Raising a 2-RDM bound without knowing the answer: 6 electrons in 6 orbitals of Co(CN)₂(CH₃)₂⁻ with its C4–N5 bond stretched to 2.15 Å

Co(CN)₂(CH₃)₂⁻, tetrahedral at the metal, with its C4–N5 bond stretched from 1.17 to 2.15 Å. Bond lengths in Å: Co–C4 1.87. We keep 6 electrons in 6 localized RHF/6-31G orbitals, and freeze the other 66. Filled in the mean field: 1 = σ(C4–N5), 2 = pz(N5), 3 = π(Co–C4). Empty: 4 = p(N5), 5 = pz(C4), 6 = σ*(C4–N5).

H = Σ h_pq E_pq + ½ Σ (pq|rs)(E_pq E_rs − δ_qr E_ps), where E_pq = a_p†a_q + b_p†b_q, and a and b annihilate up and down electrons. Our bounds are for this finite model, defined by these rounded integrals, with h_pq = h_qp, (pq|rs) = (qp|rs) = (rs|pq) and all others zero. Repulsion integrals under 2 were replaced by their mean field. All energies are in millihartree.
h11 = −2356, h22 = −2282, h33 = −1912, h44 = −2315, h55 = −1836, h66 = −2127, h13 = −44, h14 = 5, h16 = 151, h25 = 41, h34 = −76, h36 = −35, h46 = −1
(11|11) = 496, (11|22) = 462, (11|33) = 329, (11|44) = 474, (11|55) = 359, (11|66) = 488, (22|22) = 661, (22|33) = 215, (22|44) = 614, (22|55) = 237, (22|66) = 428, (33|33) = 532, (33|44) = 225, (33|55) = 474, (33|66) = 396, (44|44) = 706, (44|55) = 243, (44|66) = 443, (55|55) = 573, (55|66) = 437, (66|66) = 531
(12|12) = 25, (13|13) = 18, (14|14) = 23, (15|15) = 13, (16|16) = 175, (24|24) = 34, (25|25) = 11, (26|26) = 17, (34|34) = 14, (35|35) = 36, (36|36) = 26, (45|45) = 2, (46|46) = 19, (56|56) = 24
(11|13) = 14, (11|16) = −51, (11|25) = −14, (11|34) = 16, (11|36) = 11, (11|46) = 4, (22|13) = 11, (22|14) = −2, (22|16) = −169, (22|25) = −56, (22|34) = 49, (22|36) = 5, (22|46) = 4, (33|13) = −3, (33|16) = 120, (33|25) = 25, (33|34) = −45, (33|36) = 2, (44|13) = 10, (44|14) = −3, (44|16) = −175, (44|25) = −50, (44|34) = 58, (44|36) = 4, (44|46) = 5, (55|14) = −2, (55|16) = 133, (55|25) = 32, (55|34) = −37, (55|36) = 2, (55|46) = 3, (66|13) = 12, (66|14) = −2, (66|16) = 8, (66|25) = −5, (66|36) = 11, (66|46) = 4
(12|15) = 3, (12|26) = −18, (12|35) = 3, (12|56) = 7, (13|14) = 4, (13|34) = 2, (13|36) = 20, (13|46) = −5, (14|36) = −2, (14|46) = −19, (15|26) = 3, (15|35) = 6, (15|56) = 17, (16|25) = 36, (16|34) = −40, (16|36) = 4, (23|24) = 4, (23|35) = 3, (24|45) = −5, (25|34) = −10, (35|45) = −3, (35|56) = 8

We want a good lower bound on the energy E of the lowest singlet, and will compare with a trial state only at the end. The variational 2-RDM (two-electron reduced density matrix) lower bound, or bootstrap, is a semidefinite program. Its unknowns are the one- and two-body moments (expectation values), and it minimizes ⟨H⟩ under conditions that the true state meets. The moments that it finds, the minimizer, need not be those of any state. They can be taken real, and averaged over spin rotations and the changes of orbitals' signs that leave H unchanged. We start with the sum rules ⟨N⟩ = 6, ⟨E_pq N⟩ = 6⟨E_pq⟩ and ⟨S²⟩ = 0, and with ⟨O†O⟩ ≥ 0 for every O that removes two electrons (the P condition), adds two (Q) or moves one (G). At each step we try further conditions, going on to larger ones, up to a limit, if none gains much. We shortlist them by their results, and from that list keep the cheapest that gains at least nine tenths as much as the best.

For orbital 1, say, α1 = a1†a1, β1 = b1†b1, α1′ = 1 − α1, n1 = E11, m1 = 2 − n1, S1 is its spin, and z1, s1 and d1 project on zero, single and double occupation. Numbers are computed in floating point unless they are called proved. Proved bounds are rounded outwards. Unproved energies and gains can be off by 1 in their last digit, as we round them so that they add up. Working uses the printed numbers, an expectation value given without working uses the unrounded moments, and a 0 may be a small number rounded.

Step 1. P, Q and G give −7611.479. We show a few of the moments, rounded, in units of 10⁻⁴.
moment | meaning | minimizer
n4 | electrons in p(N5) | 7440
m2 | holes in pz(N5) | 7204
m3 | holes in π(Co–C4) | 6494
m3n4 | holes in π(Co–C4) times electrons in p(N5) | 7305
m2n4 | holes in pz(N5) times electrons in p(N5) | 7088
m2n5 | holes in pz(N5) times electrons in pz(C4) | 7014
S3·S4 | spin correlation of π(Co–C4) and p(N5) | −3281
S2·S5 | spin correlation of pz(N5) and pz(C4) | −3237
S4·S5 | spin correlation of p(N5) and pz(C4) | −2747
E52E43 | electrons from pz(N5) to pz(C4) and from π(Co–C4) to p(N5) | 5533
E61² | a pair from σ(C4–N5) to σ*(C4–N5) | −4596
E43 | an electron from π(Co–C4) to p(N5) | 4321

Erdahl's T1 condition is ⟨O†O + OO†⟩ ≥ 0 for any sum O of products of three annihilators. The three-body terms cancel. T2 is like T1, but for products of a creator followed by two annihilators. The negative eigenvalues of the whole T1 matrix, over spin orbitals, add up to −9850 in those units, with most weight on products of the orbitals 345 (7%), 156 (6%), 126 (6%) and 344 (5%). Those of T2 add up to −46088, led by 2†35 (3%), 4†35 (3%), 2†34 (3%) and 6†16 (2%).

To find the numbered tests, we scan thousands of simple inequalities at the minimizer, and pick a few that it breaks, favouring short ones with a large estimated gain.

(1) X = n4 − m3, the electrons in π(Co–C4) and p(N5) less 2, takes integer values, so X² ≥ X.
⟨X⟩ = ⟨n4 − m3⟩ = 7440 − 6494 = 946
⟨X²⟩ = ⟨m3 + n4 + 2 z3 + 2 d4 − 2 m3n4⟩ = 6494 + 7440 + 2(123) + 2(360) − 2(7305) = 290
⟨½X(X − 1)⟩ = ½(290) − ½(946) = −328, which is impossible.

(2) An orbital that is empty or doubly occupied acts as a spin ½ (Anderson's pseudospin), which adding a pair flips. W = ¼[(n1 − 1)(n3 − 1) + (E13² + E31²)] is a product of the pseudospins of σ(C4–N5) and π(Co–C4). It is ¼ or −¾ if neither is singly occupied, and otherwise 0. So W ≤ ¼(1 − s3).
⟨¼(1 − s3) − W⟩ = ⟨¼ m1 + ½ z3 − ¼ m1m3 − ½ E31²⟩ = ¼(1963) + ½(123) − ¼(2156) − ½(295) ≈ −134, which is impossible.

(3) This tests the amplitude for moving a pair from pz(N5) to p(N5) with the T1 operators u = a3a4b4, v = a1b4a6 and w = a2b2a3, writing (u,v) for ⟨u†v + vu†⟩.
(u,u) = ⟨α3α4β4 + α3′α4′β4′⟩ = ⟨α3′ − α3′α4 − α3′β4 + α4β4⟩ = 3247 − 2920 − 732 + 360 = −45, which is already impossible
(v,v) = ⟨α1β4α6 + α1′β4′α6′⟩ = ⟨α1′ − α1′β4 − α1′α6 + β4α6⟩ = 981 − 441 − 917 + 470 = 93
(w,w) = ⟨α2β2α3 + α2′β2′α3′⟩ = ⟨1 − α2′ − β2′ − α3′ + α2′β2′ + α2′α3′ + β2′α3′⟩ = 10000 − 3602 − 3602 − 3247 + 316 + 656 + 2476 = 2997
(u,v) = ⟨−a1†a6†a4a3⟩ = −102
(u,w) = ⟨a4†b4†b2a2⟩ = −605
(v,w) = 0
For O = 7u + 3v + w, (O,O) = 49(−45) + 9(93) + 2997 + 42(−102) + 14(−605) + 6(0) = −11125, which is impossible.

Three sets in braces give the orbitals for each of O's three factors. Doublet or quartet limits O to that spin. We can ask that a few orbitals have a positive reduced density matrix, with only the electron numbers and spins that the other orbitals can complete. Its higher moments are new unknowns, shared with any other condition on those orbitals.
A condition's cost is its number of Lagrange multipliers: one for an equation or inequality, and r(r + 1)/2 for each spin block with r rows, which makes 2034 for P, Q and G. Its least eigenvalue is that of its matrix at the current minimizer, in the moments' units, with a row for each distinct product of operators. Its gain is the rise in the bound when we add it and solve again. A density matrix has a row for each allowed state. Higher moments are chosen to make the least eigenvalue as large as possible, even where kept conditions share them.
To search for good orbitals for a type of condition, we estimate the gains of many choices, solve with up to three of the most promising, and list the best. Other candidates may just take the orbitals of a numbered test. In all we solve with 16 conditions, and list 10.
condition | cost | least eigenvalue | gain
(1) alone | 1 | – | 0.460
(2) alone | 1 | – | 0.327
(3) alone | 1 | – | 0.619
(3) with any coefficients | 6 | −196 | 0.696
density matrix of {3,4} | 15 | −41 | 0.460
density matrix of {1,3} | 15 | −69 | 0.341
(2) for every choice of orbitals | 30 | – | 0.327
T1 on {3}{2,4,5}{2,3,4,5} | 84 | −308 | 1.463
T2 on {1,6}†{1,3}{3,6} | 126 | −193 | 0.802
doublet T1 on {2,5}{2,3,5}{3,4,5} | 136 | −400 | 1.344
We keep T1 on {3}{2,4,5}{2,3,4,5}, and the bound rises to −7610.016.

Step 2. From here on we mostly pick moments that have changed a lot, or that a test below depends on.
moment | meaning | last minimizer | minimizer
m2n5 | holes in pz(N5) times electrons in pz(C4) | 7014 | 7259
S1·S5 | spin correlation of σ(C4–N5) and pz(C4) | 62 | 105
S2·S5 | spin correlation of pz(N5) and pz(C4) | −3237 | −3644
S3·S4 | spin correlation of π(Co–C4) and p(N5) | −3281 | −3738
E61 | an electron from σ(C4–N5) to σ*(C4–N5) | 385 | 344

The negative eigenvalues of T1 add up to −7581, led by 156 (9%), 126 (9%), 136 (8%) and 336 (6%). Those of T2 add up to −34831, led by 6†16 (3%), 5†16 (3%), 4†16 (3%) and 2†16 (3%).

(4) X = α2′ + β2′ + α6 − α5 − β5 takes integer values, so X(X − 1) ≥ 0.
⟨½X(X − 1)⟩ = ⟨α5 + β5 + α2′β2′ − α2′α5 − β2′α5 − α2′β5 − β2′β5 + α2′α6 + β2′α6 + α5β5 − α5α6 − β5α6⟩ = 3321 + 3321 + 376 − 3029 − 600 − 600 − 3029 + 315 + 278 + 70 − 430 − 476 = −483, which is impossible.

(5) This tests the amplitude for moving an electron from σ(C4–N5) to σ*(C4–N5) with the T2 operators u = a5†a1a6, v = b5†b1a6 and w = b5†a6b6.
(u,u) = ⟨α1α5′α6 + α1′α5α6′⟩ = ⟨α6 + α1′α5 − α1′α6 − α5α6⟩ = 994 + 417 − 932 − 430 = 49
(v,v) = ⟨β1β5′α6 + β1′β5α6′⟩ = ⟨α6 + β1′β5 − β1′α6 − β5α6⟩ = 994 + 417 − 725 − 476 = 210
(w,w) = ⟨β5′α6β6 + β5α6′β6′⟩ = ⟨β5 − β5α6 − β5β6 + α6β6⟩ = 3321 − 476 − 430 + 685 = 3100
(u,v) = ⟨a1†b5†b1a5⟩ = −70
(u,w) = ⟨−a5†b6†b5a1⟩ = 639
(v,w) = ⟨b6†b1β5 − b6†b1α6⟩ = 198 − (−88) = 286
For O = 4u + v − w, (O,O) = 16(49) + 210 + 3100 + 8(−70) − 8(639) − 2(286) = −2150, which is impossible.

Occupation probabilities are only the diagonal of a density matrix: each pattern of up and down electrons on the orbitals gets a nonnegative probability. A triangle inequality says that the probabilities of an occupation pattern on three spin orbitals and of its opposite have a nonnegative sum.
We solve with 15 conditions, and list 11.
condition | cost | least eigenvalue | gain
(4) alone | 1 | – | 0.442
T2 on {5}†{6}{1,6} | 7 | −164 | 0.451
density matrix of {1,3} | 15 | −63 | 0.322
occupation probabilities of {1,3,6} | 36 | −1.6 | 0.007
T2 on {1,6}†{3}{1,3,6} | 65 | −218 | 1.090
doublet T1 on {6}{1,3,5}{1,3,6} | 66 | −219 | 1.428
T1 on {6}{1,3,5}{1,3,6} | 72 | −219 | 1.428
(5) for every choice of orbitals | 120 | – | 0.894
doublet T1 on {2,5}{2,3,5}{3,4,5} | 136 | −80 | 0.226
density matrices of {1,3,6} and {1,5,6} | 210 | −26 | 3.653
all triangle inequalities | 440 | −26 | 0.012
We keep the density matrices of {1,3,6} and {1,5,6}, and the bound rises to −7606.363.

Step 3.
moment | meaning | last minimizer | minimizer
z2 | pz(N5) empty | 376 | 349
S1·S5 | spin correlation of σ(C4–N5) and pz(C4) | 105 | −36
S3·S6 | spin correlation of π(Co–C4) and σ*(C4–N5) | 155 | 1
E42² | a pair from pz(N5) to p(N5) | −762 | −1018
E52E43 | electrons from pz(N5) to pz(C4) and from π(Co–C4) to p(N5) | 4795 | 5535

The negative eigenvalues of T1 add up to −6657, led by 126 (8%), 345 (6%), 156 (6%) and 146 (6%). Those of T2 add up to −28425, led by 4†35 (3%), 3†24 (3%), 2†16 (3%) and 2†35 (3%).

(6) X = m2 − n5, or 2 less the electrons in pz(N5) and pz(C4), takes integer values, so X² ≥ X.
⟨X⟩ = ⟨m2 − n5⟩ = 7232 − 6662 = 570
⟨X²⟩ = ⟨m2 + n5 + 2 z2 + 2 d5 − 2 m2n5⟩ = 7232 + 6662 + 2(349) + 2(71) − 2(7274) = 186
⟨½X(X − 1)⟩ = ½(186) − ½(570) = −192, which is impossible.

(7) This tests the amplitude for moving a pair from pz(N5) to p(N5) with the T1 operators u = a2b2a5, v = b1a5a6, w = a4b4a5 and x = b3a4a5.
(u,u) = ⟨α2β2α5 + α2′β2′α5′⟩ = ⟨α5 + α2′β2′ − α2′α5 − β2′α5⟩ = 43
(v,v) = ⟨β1α5α6 + β1′α5′α6′⟩ = ⟨β1′ − β1′α5 − β1′α6 + α5α6⟩ = 254
(w,w) = ⟨α4β4α5 + α4′β4′α5′⟩ = ⟨1 − α4 − β4 − α5 + α4β4 + α4α5 + β4α5⟩ = 2899
(x,x) = ⟨β3α4α5 + β3′α4′α5′⟩ = ⟨β3′ − β3′α4 − β3′α5 + α4α5⟩ = 1704
(u,v) = ⟨a6†b1†b2a2⟩ = 84
(u,w) = ⟨a4†b4†b2a2⟩ = −509
(u,x) = ⟨−a4†b3†b2a2⟩ = −193
(v,w) = ⟨a4†b4†b1a6⟩ = 145
(v,x) = ⟨−a6†b1†b3a4⟩ = −125
(w,x) = ⟨b4†b3 − b4†b3α4 − b4†b3α5⟩ = 1636
For O = 9u − 4v + 3w − 2x, (O,O) = 81(43) + 16(254) + 9(2899) + 4(1704) − 72(84) + 54(−509) − 36(−193) − 24(145) + 16(−125) − 12(1636) = −11244, which is impossible.

T2′ extends T2 by letting each of its two squares add its own single annihilators, on any of the same orbitals, to O. Braces limit O to some orbitals.
We solve with 24 conditions, and list 11.
condition | cost | least eigenvalue | gain
(7) alone | 1 | – | 0.368
(6) alone | 1 | – | 0.170
density matrix of {2,5} | 15 | −24 | 0.170
occupation probabilities of {2,4,5} | 36 | −6.0 | 0.170
T2 on {1,3,4,6}†{2,5}{2,5} | 146 | −168 | 0.140
density matrices of {1,4,6}, {2,3,4}, {2,3,5} and {2,4,5} | 420 | −14 | 1.418
T2 on {1,4,6} | 423 | −149 | 0.231
doublet T1 on {1,6}{1,3,4,5}{1,4,5,6} | 465 | −156 | 1.144
T1 on {1,4}{2,4,6}{1,2,3,6} | 480 | −192 | 1.056
T1 on {1,2,3,4,6} | 875 | −219 | 2.307
T2′ on {2,5}†{1,3,6}{1,3,4,6} | 981 | −200 | 0.932
We keep T1 on {1,2,3,4,6}, and the bound rises to −7604.056.

Step 4.
moment | meaning | last minimizer | minimizer
d4 | p(N5) doubly occupied | 395 | 251
S1·S4 | spin correlation of σ(C4–N5) and p(N5) | 150 | 36
S4·S6 | spin correlation of p(N5) and σ*(C4–N5) | −147 | −288
E52 | an electron from pz(N5) to pz(C4) | 4298 | 4331
E61 | an electron from σ(C4–N5) to σ*(C4–N5) | 312 | 335

The negative eigenvalues of T1 add up to −2604, led by 126 (8%), 356 (7%), 335 (6%) and 135 (5%). Those of T2 add up to −13709, led by 4†35 (5%), 2†35 (4%), 3†24 (4%) and 5†24 (4%).

We solve with 13 conditions, and list 6.
condition | cost | least eigenvalue | gain
density matrices of {1,4,6}, {2,3,4}, {2,3,5} and {2,4,5} | 420 | −11 | 0.548
density matrices of {1,2,3}, {1,2,4}, {2,3,5} and {2,4,5} | 420 | −11 | 0.379
T2 on {2,3,5} | 423 | −82 | 0.059
density matrix of {1,3,5,6} | 860 | −1.9 | 1.286
T2 on {2,3,4,5}†{3,4}{2,3,4,5} | 1386 | −145 | 0.296
T1 on {1,3}{1,2,4,5,6}{2,3,4,5,6} | 1411 | −176 | 1.064
We keep the density matrix of {1,3,5,6}, and the bound rises to −7602.770.

Step 5.
moment | meaning | last minimizer | minimizer
z2 | pz(N5) empty | 237 | 199
m2n5 | holes in pz(N5) times electrons in pz(C4) | 7103 | 7239
S1·S5 | spin correlation of σ(C4–N5) and pz(C4) | −40 | −104
S1·S6 | spin correlation of σ(C4–N5) and σ*(C4–N5) | −219 | −169
E61E34 | electrons from σ(C4–N5) to σ*(C4–N5) and from p(N5) to π(Co–C4) | −2234 | −2072

The negative eigenvalues of T1 add up to −2790, led by 225 (6%), 224 (6%), 235 (5%) and 156 (5%). Those of T2 add up to −13410, led by 4†35 (5%), 2†35 (4%), 3†24 (4%) and 5†24 (4%).

(8) This tests the amplitude for moving an electron from pz(N5) to pz(C4) with the T1 operators u = a2b2a5, v = a2a4b4, w = a4b4a5 and x = a3a4b5.
(u,u) = ⟨α2β2α5 + α2′β2′α5′⟩ = ⟨α5 + α2′β2′ − α2′α5 − β2′α5⟩ = 44
(v,v) = ⟨α2α4β4 + α2′α4′β4′⟩ = ⟨α2′ − α2′α4 − α2′β4 + α4β4⟩ = 474
(w,w) = ⟨α4β4α5 + α4′β4′α5′⟩ = ⟨1 − α4 − β4 − α5 + α4β4 + α4α5 + β4α5⟩ = 2376
(x,x) = ⟨α3α4β5 + α3′α4′β5′⟩ = ⟨α3′ − α3′α4 − α3′β5 + α4β5⟩ = 745
(u,v) = ⟨−a4†b4†b2a5⟩ = 87
(u,w) = ⟨a4†b4†b2a2⟩ = −353
(u,x) = 0
(v,w) = ⟨−a5†a2 + a5†a2α4 + a5†a2β4⟩ = −929
(v,x) = ⟨a3†b5†b4a2⟩ = 105
(w,x) = ⟨a5†b4†b5a3⟩ = 390
For O = 8u + 6v + 4w − 3x, (O,O) = 64(44) + 36(474) + 16(2376) + 9(745) + 96(87) + 64(−353) − 48(0) + 48(−929) − 36(105) − 24(390) = −7371, which is impossible.

We solve with 10 conditions, and list 6.
condition | cost | least eigenvalue | gain
(8) with any coefficients | 10 | −59 | 0.060
density matrix of {2,3,5} | 105 | −9.2 | 0.420
T1 on {2,3,4,5} | 220 | −117 | 0.533
T2 on {2,4,5} | 423 | −61 | 0.030
T1 on {1,3}{1,2,4,5,6}{2,3,4,5,6} | 1411 | −108 | 0.829
density matrices of {2,3,4,5} and {2,3,5,6} | 1720 | −5.5 | 1.960
We keep the density matrices of {2,3,4,5} and {2,3,5,6}, and the bound rises to −7600.810.

Step 6.
moment | meaning | last minimizer | minimizer
S2·S6 | spin correlation of pz(N5) and σ*(C4–N5) | −54 | −169
S4·S5 | spin correlation of p(N5) and pz(C4) | −2379 | −2665
S4·S6 | spin correlation of p(N5) and σ*(C4–N5) | −336 | −231
E61² | a pair from σ(C4–N5) to σ*(C4–N5) | −4243 | −4327
E52E43 | electrons from pz(N5) to pz(C4) and from π(Co–C4) to p(N5) | 5028 | 5616

The negative eigenvalues of T1 add up to −1615, led by 126 (8%), 156 (7%), 146 (7%) and 225 (6%). Those of T2 add up to −7493, led by 5†16 (5%), 2†16 (4%), 3†24 (4%) and 4†35 (4%).

condition | cost | least eigenvalue | gain
T2 on {1,2,5,6}†{1,5,6}{1,2,5,6} | 2130 | −113 | 0.289
doublet T1 | 2485 | −143 | 1.386
all of T1 | 2695 | −143 | 1.386
We keep doublet T1, and the bound rises to −7599.424.

Step 7.
moment | meaning | last minimizer | minimizer
z2 | pz(N5) empty | 173 | 116
S4·S5 | spin correlation of p(N5) and pz(C4) | −2665 | −2539
S5·S6 | spin correlation of pz(C4) and σ*(C4–N5) | −110 | −156
E43 | an electron from π(Co–C4) to p(N5) | 4458 | 4525
E61 | an electron from σ(C4–N5) to σ*(C4–N5) | 377 | 370

The whole T1 matrix has hardly any negative part. The negative eigenvalues of T2 add up to −2882, led by 4†35 (7%), 3†24 (6%), 1†12 (4%) and 3†34 (4%).

We solve with 8 conditions, and list 6.
condition | cost | least eigenvalue | gain
density matrices of {1,2,3}, {1,2,4}, {1,2,5} and {1,2,6} | 420 | 0.84 | 0.000
all triangle inequalities | 440 | 23 | 0.000
T2 on {1,2,3,4} | 2380 | −5.5 | 0.008
all of T1 | 2695 | 0 | 0.000
T2 on {1,3,4,5,6}†{2,4,5}{1,3,4,6} | 8210 | −100 | 1.009
T2 on {2,3,4,5,6} | 9150 | −56 | 0.480
The last addition has cut the gain of all of T1 from 1.386 to 0.000. We keep T2 on {1,3,4,5,6}†{2,4,5}{1,3,4,6}, and the bound rises to −7598.415.

We stop here, as the conditions' gains have become small next to their total so far.

How much is still missing? The bound has risen by 13.064, while the sum of T2's negative eigenvalues, in units of 10⁻³, has gone from −4609 to −120. But that sum can't see what T2 itself misses, so a small one doesn't mean a small gap. To know, we need an upper bound.
A configuration lists the number of electrons in each orbital. The upper bound comes from a trial state, here the lowest singlet eigenvector, at −7591.252. Its main configurations, with their weights rounded down, are 211110 52.4%, 222000 16.0%, 212010 8.4%, 221100 7.4%, 111111 5.8%, 011112 4.2%. So the gap was 20.227 and is now 7.163, with 65% of it closed.

These seven additions cost 14444. Leaving out each addition in turn would lose 0.000, 0.000, 0.000, 1.436, 1.172, 0.845 and 1.009. So T1 on {1,2,3,4,6}, for one, could now be dropped. For comparison, P, Q and G would leave 10.810 with all of T1 at a cost of 2695, or 4.897 with all of T2′ at a cost of 30201.

For the conditions that we kept, the Lagrange multipliers write H as a constant plus terms with nonnegative expectation values (a sum-of-squares certificate, too long to print). Rounding them and the trial state, checking in exact arithmetic and rounding the result outwards proves −7598.415 ≤ E ≤ −7591.252.
Evaluating the certificate in the trial state shows where the remaining gap is, rounded so as to add up: 0.821 in P, 0.817 in Q, 2.619 in G, 0.010 in the density matrices of {1,3,6} and {1,5,6}, 0.734 in the density matrix of {1,3,5,6}, 0.580 in the density matrices of {2,3,4,5} and {2,3,5,6}, 0.797 in doublet T1 and 0.785 in T2 on {1,3,4,5,6}†{2,4,5}{1,3,4,6}. The other conditions have under 0.001 each.